Sturmian bounds for Li₂H₃⁸⁺ as a trigonal bipyramid

Nuclei 1–3 (charge 1) are at height z = 0, 0.9 from the z axis, at azimuths 0°, 120° and 240°; nucleus 4 (charge 3) is at (0,0,1.2); nucleus 5 (charge 3) is at (0,0,−1.2). They are held fixed. An electron in ℝ³, at distances r₁, …, r₅ from them, has H = −½Δ − 1/r₁ − 1/r₂ − 1/r₃ − 3/r₄ − 3/r₅ in atomic units. We enclose its ground energy E.

Bounds are rounded outwards (lower ones down, upper ones up), and the ratios Mv/v up for E's lower bound and down for its upper one. Gaps and percentages of −E come from the printed bounds.

The point group D₃h makes the sites within {1–3} and {4,5} equivalent. The table gives the distances Rᵢⱼ, the potential of the other charges Zⱼ, and ⟨H⟩ (rounded up) in each nucleus's own 1s orbital. Distances, overlaps and matrices are shown rounded, but used unrounded.
site | to 1 | to 2 | to 3 | to 4 | to 5 | Σ Zⱼ/Rᵢⱼ | 1s energy
1 | 0 | 1.56 | 1.56 | 1.5 | 1.5 | 5.28 | −5.13
4 | 1.5 | 1.5 | 1.5 | 0 | 2.4 | 3.25 | −7.74
Site 4 gives E ≤ −7.74, and merging all 9 units of charge gives E ≥ −40.5.

In the inner product of −½Δ + k²/2, k/rᵢ = Σₙ Pᵢₙ/n, where Pᵢₙ projects on the n² Sturmians of shell n about site i (hydrogen orbitals, all with exponent k). So H ≥ −k²/2 exactly when K = Σ ZᵢPᵢₙ/n is at most k (Birman–Schwinger). Past shell N, replacing 1/n by 1/(N+1) raises K and gives a lower bound on E, while replacing it by 0 gives an upper bound. As Σₙ Pᵢₙ = 1, either leaves a finite matrix.

For N = 1, K ≤ 4.5 + ½Σ ZᵢPᵢ₁, and that sum's nonzero eigenvalues are those of Mᵢⱼ = S(Rᵢⱼ)Zⱼ, with the overlap S(R) = (1+kR)e^(−kR). For a positive v, the top one lies between the least and greatest (Mv)ᵢ/vᵢ (Collatz–Wielandt). At k = 6.1, S(1.5) = 0.0011, S(1.56) = 0.00078 and the rest are under 0.0005. With v = 1 the greatest ratio is 3.004. So K ≤ 4.5 + 3.004/2 ≤ 6.1, and E ≥ −18.605.
For the upper bound, K ≥ Σ ZᵢPᵢ₁. At k = 3, S(1.5) = 0.061, S(1.56) = 0.053 and S(2.4) = 0.0061. With v = 1 on {4,5} alone the least ratio is 3.018. So K reaches 3.018 ≥ 3, and E ≤ −4.5.

For N = 2, K ≤ 3 + Σ Zᵢ(2Pᵢ₁/3 + Pᵢ₂/6). The ground state is positive, hence symmetric, which leaves 6 functions: the 1s, the 2s and the 2p that points away from the centroid, each summed over equivalent sites and divided by the root of their number. With w = kR, overlaps along a bond are e^(−w) times −2w²/3 (1s, 2s), 1+w−2w²/3+w³/3 (2s, 2s), 2w(1+w)/3 (1s, facing 2p), w(1+w−w²)/3 (2s, facing 2p), 1+w−w³/3 (parallel 2pσ) and 1+w+w²/3 (2pπ). At k = 5.1, let G be the Gram matrix, and d be 5.1 − 3 divided by 2Zᵢ/3 or Zᵢ/6. Then G ≤ diag(d) proves K ≤ k.
G | 1s on 1–3 | 2s on 1–3 | 2p on 1–3 | 1s on 4,5 | 2s on 4,5 | 2p on 4,5 | d
1s on 1–3 | 1.006 | −0.030 | −0.029 | 0.010 | −0.045 | −0.041 | 3.15
2s on 1–3 | −0.030 | 1.095 | 0.088 | −0.045 | 0.139 | 0.119 | 12.6
2p on 1–3 | −0.029 | 0.088 | 1.089 | −0.031 | 0.089 | 0.094 | 12.6
1s on 4,5 | 0.010 | −0.045 | −0.031 | 1.000 | −0.0005 | −0.001 | 1.05
2s on 4,5 | −0.045 | 0.139 | 0.089 | −0.0005 | 1.003 | 0.003 | 4.2
2p on 4,5 | −0.041 | 0.119 | 0.094 | −0.001 | 0.003 | 1.003 | 4.2
diag(d) − G has the positive pivots 2.14, 11.5, 11.5, 0.0496, 3.19 and 3.19, so E ≥ −13.005.

More shells, with k tuned, give these bounds in interval arithmetic. Only functions invariant under D₃h are needed, as the ground state is positive.
N | functions | tail 9/(N+1) | lower | upper | gap/(−E) | time
1 | 2 | 9/2 | −18.1 | −4.6 | 171% | 20 ms
2 | 6 | 3 | −12.6 | −5.1 | 95% | 10 ms
3 | 13 | 9/4 | −10.2 | −6.1 | 52% | 20 ms
4 | 24 | 9/5 | −9.09 | −6.87 | 28% | 20 ms
6 | 61 | 9/7 | −8.30 | −7.45 | 11% | 20 ms
8 | 124 | 1 | −8.09 | −7.68 | 5.2% | 40 ms
12 | 353 | 9/13 | −7.98 | −7.83 | 1.9% | 0.1 s
16 | 765 | 9/17 | −7.947 | −7.878 | 0.87% | 0.7 s
20 | 1413 | 3/7 | −7.935 | −7.895 | 0.51% | 2.9 s
From N = 12 to 20 the gap falls like N^−2.6. The upper bound passes site 4's −7.74 by N = 12. An uncertified Ritz calculation in 269 Gaussians gives −7.919.

A cut only misprices the weight beyond it. Here, uncertified, are the N = 20 trial state's weights ⟨Pᵢₙ⟩ in percent, the Gaussians' ⟨1/rᵢ⟩ = −∂E/∂Zᵢ, and the same derivative of the N = 2 lower bound.
site | n=1 | 2 | 3 | 4 | 5 | 6 | n>6 | ⟨1/rᵢ⟩ | at N=2
1 | 1.6 | 7.7 | 19.5 | 26.6 | 17.8 | 5.9 | 20.9 | 0.738 | 1.66
4 | 42.5 | 6.4 | 3.2 | 4.9 | 7.9 | 9.4 | 25.7 | 1.60 | 3.33
So ⟨−½Δ⟩ ≈ −7.919 + 3×0.738 + 6×1.60 ≈ 3.9. Cutting only some sites from 16 shells to 2 drops the lower bound from −7.947 to −10.09 for {4,5} (27% of −E) and −9.367 for {1–3} (18%).

Multiplying every length by t, at N = 16, with the nuclear repulsion U ≥ 17.67/t:
t | E | gap/(−E) | E + U at least
0.25 | [−18.7895, −18.7835] | 0.032% | 51.8
0.5 | [−12.193, −12.179] | 0.11% | 23.1
0.75 | [−9.358, −9.327] | 0.33% | 14.2
1 | [−7.947, −7.878] | 0.88% | 9.72
1.25 | [−7.21, −7.08] | 1.8% | 6.92
1.5 | [−6.76, −6.58] | 2.7% | 5.02
2 | [−6.26, −5.95] | 5.2% | 2.57
E rises with t (Lieb–Simon), so each row's lower bound holds out to the next, starting from −40.5 at t = 0. That keeps E + U above Li²⁺'s −4.5 for all t ≤ 2.